Rydberg blockade on a king's graph with vacancies (16 atoms), at detuning Δ = 1

16 atoms sit on a square grid of spacing 1 (dots are empty):
  .  1  .  2  3
  4  5  6  7  .
  8  .  9 10 11
 12 13 14 15 16
A radius of 1.6 blockades 34 pairs. No such pair may be doubly excited. In units of half the Rabi frequency, H = −Σ σˣᵢ − Δk on the allowed configurations, where k counts excited atoms and Δ = 1. Bound the lowest energy E₀.

Bounds, including those on Hψ/ψ, ⟨k⟩ and the cliques' levels, are rounded outwards (lower ones down, upper ones up). Widths come from the printed bounds.

Keeping the blockade only inside the cliques {1,4,5}, {2,3}, {6,7,9,10}, {8,12,13}, {11,15,16}, {14} enlarges the space, which can only lower the energy. Each clique is then a superatom whose drive grows as √size, with lowest level −(1 + √(1 + 4×4))/2 > −2.562, −(1 + √(1 + 4×3))/2 > −2.303, −(1 + √(1 + 4×2))/2 = −2 and −(1 + √(1 + 4×1))/2 > −1.619, so E₀ ≥ −2.562 − 3×2.303 − 2 − 1.619 = −13.09.

Off-diagonal elements are ≤ 0, so E₀ ≥ min Hψ/ψ for any ψ > 0 (Barta). The N(k) configurations with k excitations leave at most F(k) atoms free to be excited. Take ψ = 0.83ᵏ. Then Hψ/ψ (last column) is lowest for an excited set that leaves the most free:
k | N | such a set | its free atoms | F | −k/0.83 − k − 0.83F ≥
0 | 1 | {} | {1…16} | 16 | −13.28
1 | 16 | {3} | {1,4,5,6,8…16} | 13 | −13
2 | 86 | {3,12} | {1,4,5,6,9,10,11,14,15,16} | 10 | −12.71
3 | 193 | {3,4,12} | {6,9,10,11,14,15,16} | 7 | −12.43
4 | 175 | {3,4,6,12} | {11,14,15,16} | 4 | −12.14
5 | 47 | {3,4,6,12,14} | {11,16} | 2 | −12.69
6 | 2 | {3,4,6,11,12,14} | {} | 0 | −13.23
So this ψ gives E₀ ≥ −13.28. From above, ψ = 0.8ᵏ weights the rows by N×0.64ᵏ ≈ 1, 10.2, 35.2, 50.6, 29.4, 5.05, 0.137. The unrounded weights give ⟨k⟩ ≥ 2.856, so E₀ ≤ −(1 + 2/0.8)⟨k⟩ ≤ −9.99.

Now let ψ be any function of k. Barta gives E₀ ≥ −12.48 if every ratio r(k) = ψ(k+1)/ψ(k) has F(k)r(k) ≤ 12.48 − k − k/r(k−1). Rounding each down:
  r(0) = 12.48/16 → 0.78
  r(1) = (12.48 − 1 − 1/0.78)/13 → 0.784
  r(2) = (12.48 − 2 − 2/0.784)/10 → 0.792
  r(3) = (12.48 − 3 − 3/0.792)/7 → 0.813
  r(4) = (12.48 − 4 − 4/0.813)/4 → 0.889
  r(5) = (12.48 − 5 − 5/0.889)/2 → 0.927
and finally 12.48 − 6 − 6/0.927 ≈ 0.0075 ≥ 0. This is a tridiagonal eigenproblem with squared off-diagonals (k+1)F(k) = 16, 26, 30, 28, 20, 12. Rayleigh's upper bound replaces F(k) by its mean (k+1)N(k+1)/N(k), giving 16, 2²×86/16 ≈ 21.5, 3²×193/86 ≈ 20.2, 4²×175/193 ≈ 14.5, 5²×47/175 ≈ 6.71, 6²×2/47 ≈ 1.53.

Barta's and Rayleigh's bounds, each optimized separately, with parameters counted after symmetry and widths relative to the 4.5805 that driving provably gains below −6:
  ψ(k), from the two tridiagonal eigenvalues (6 parameters): [−12.4764, −10.0513], 53%
  a factor per excited atom (16 parameters, 0.1 s): [−11.9982, −10.5201], 32%
  × a function of k (21 parameters, 0.1 s): [−11.4412, −10.5342], 20%
  × a factor per free atom (34 parameters, 0.2 s): [−10.8053, −10.5745], 5.0%
  × pair factors at distance 2 in the blockade graph (69 parameters, 0.7 s): [−10.7158, −10.5765], 3.0%
  eigenvector (all 520 configurations): [−10.5806, −10.5805]

Eigenvectors also give E₀ ≥ −9.7638 at Δ = 0.75 and −11.5068 at 1.25. By concavity in Δ, the ground state's ⟨k⟩ lies between 4(10.5805 − 9.7638) = 3.2668 and 4(11.5068 − 10.5805) = 3.7052.